Partition function of an Ising spin glass on a small-world ring

Spins σ = ±1 on sites a to m have H = −ΣJσσ′ over 22 bonds.
J = 1: ab, am, cg, cl, de, hi, ij, kl
J = −1: ae, ak, bc, bl, cd, ci, dl, ef, fg, gh, hl, jk, jl, lm
Bound ln Z at kT = 2.

Bounds are rounded outwards (lower ones down, upper ones up), and the gaps between them come from the printed numbers.

As a trial state, keep only the tree ak, am, bl, cd, ci, cl, ef, fg, gh, hl, jl, kl. Correlations multiply along it, with t = tanh(1/2) = 0.4621, so the other bonds' J⟨σσ⟩ are: ab via kl, t³; ae via klhgf, t⁶; bc via l, t²; cg via lh, t³; de via clhgf, −t⁶; dl via c, t²; hi via lc, t³; ij via cl, t³; jk via l, t²; lm via ka, t³. Gibbs–Bogoliubov adds (3t² + 5t³)/T to 13 ln 2 + 12 ln cosh(1/2), so ln Z ≥ 11.019. Retuning the tree's correlations gives 12.039, with cl moving most, to 0.98.

If a random tree contains each bond with probability ρ, then H is the mean of tree models with couplings J/ρ, and convexity bounds ln Z from above. With the two trees
ab, bc, ci, cl, de, ef, fg, gh, hl, ij, jk, lm
ae, ak, am, bl, cd, cg, dl, ef, gh, hi, jl, kl
equally likely, ln Z ≤ 13 ln 2 + 10 ln cosh(1) + 2 ln cosh(1/2) ≤ 13.589. Over all 56,916 spanning trees, ρ is the effective resistance: it runs from about 0.35 on cl to about 0.71 on ef. The unrounded values give 13.529.

Any n sites can hold Σρ ≤ n − 1, and within that limit the best ρ evens out |J|/ρ. The densest part is the whole graph, with Σ|J| = 22 for twelve tree bonds. So ln Z ≤ 13 ln 2 + 12 ln cosh(11/12) ≤ 13.473, whatever the signs.

Splitting Z by the relative signs of some spins merges them into one, which feels the sum of their fields. Each line bounds one branch's ln Z with its own best ρ, after any constant ΣJσσ′/T among the merged spins.
i = l: field −b − d + k − m; 12 ln 2 + 7 ln cosh(11/14) + 2 ln cosh(3/4) + 2 ln cosh(1/2) ≤ 11.04381
i = −l: field b − 2c + d + 2h + 2j − k + m; 12 ln 2 + 11 ln cosh(1) ≤ 13.08936
i = l = a: field −d − e; 11 ln 2 + 2 ln cosh(3/4) + 3 ln cosh(2/3) + 3 ln cosh(1/2) ≤ 9.1240
i = l = −a: field −2b − d + e + 2k − 2m; 11 ln 2 + 3 ln cosh(1) + 3 ln cosh(5/6) + 2 ln cosh(3/4) + 2 ln cosh(1/2) ≤ 10.6224
i = −l = a: field 2b − 2c + d − e + 2h + 2j − 2k + 2m; 11 ln 2 + 4 ln cosh(5/4) + 6 ln cosh(1) ≤ 12.7703
i = −l = −a: field −2c + d + e + 2h + 2j; 11 ln 2 + 7 ln cosh(1) + 2 ln cosh(1/2) ≤ 10.9014
i = l = a = d: field −c; −1/2 + 10 ln 2 + 7 ln cosh(1/2) ≤ 7.2723
i = l = a = −d: field c − 2e; 1/2 + 10 ln 2 + ln cosh(1) + 3 ln cosh(2/3) + 3 ln cosh(1/2) ≤ 8.8481
i = l = −a = d: field −2b − c + 2e + 2k − 2m; −1/2 + 10 ln 2 + 5 ln cosh(1) + 2 ln cosh(3/4) + 2 ln cosh(1/2) ≤ 9.3572
i = l = −a = −d: field −2b + c + 2k − 2m; 1/2 + 10 ln 2 + 4 ln cosh(1) + 5 ln cosh(1/2) ≤ 9.7672
i = −l = a = d: field 2b − 3c + 2h + 2j − 2k + 2m; 1/2 + 10 ln 2 + 2 ln cosh(3/2) + 2 ln cosh(5/4) + 3 ln cosh(1) + 2 ln cosh(1/2) ≤ 11.9555
i = −l = a = −d: field 2b − c − 2e + 2h + 2j − 2k + 2m; −1/2 + 10 ln 2 + 2 ln cosh(5/4) + 7 ln cosh(1) ≤ 10.7395
i = −l = −a = d: field −3c + 2e + 2h + 2j; 1/2 + 10 ln 2 + ln cosh(3/2) + 5 ln cosh(1) + 2 ln cosh(1/2) ≤ 10.6961
i = −l = −a = −d: field −c + 2h + 2j; −1/2 + 10 ln 2 + 2 ln cosh(1) + 2 ln cosh(3/4) + 4 ln cosh(1/2) ≤ 8.2961
The table sums Z over these branches and those of further splits, giving each its own retuned tree for the lower bound. The spins are picked greedily for the upper bound, in an untimed search. Gaps are relative to ln Z − 13 ln 2, which by enumeration is 3.370.
spins merged | ln Z ≥ | ln Z ≤ | gap | time
il | 12.075 | 13.211 | 34% | 0.1 s
ila | 12.255 | 13.031 | 23% | 0.2 s
ilad | 12.319 | 12.569 | 7.4% | 0.3 s
iladg | 12.358 | 12.515 | 4.7% | 0.4 s
iladge | 12.370 | 12.442 | 2.1% | 0.4 s
iladgej | 12.376 | 12.408 | 0.95% | 0.7 s
iladgejb | 12.380 | 12.381 | 0.030% | 0.3 s

Of three rings of 3 bonds, none is frustrated; of nine rings of 4 bonds, none is frustrated. Enumeration gives the levels −20 (×2), −18 (×6), −16 (×6), −14 (×32), … and ln Z = 12.381. Bethe's choice ρ = 1 gives 11.653, which the bounds already show to be too low. At other temperatures, without branching, ln Z is bounded as follows.
T | tree ≥ | exact | reweighted ≤
8 | 9.11 | 9.19 | 9.33
4 | 9.48 | 9.77 | 10.23
1 | 21.05 | 21.11 | 23.00
1/2 | 40.74 | 40.75 | 44.71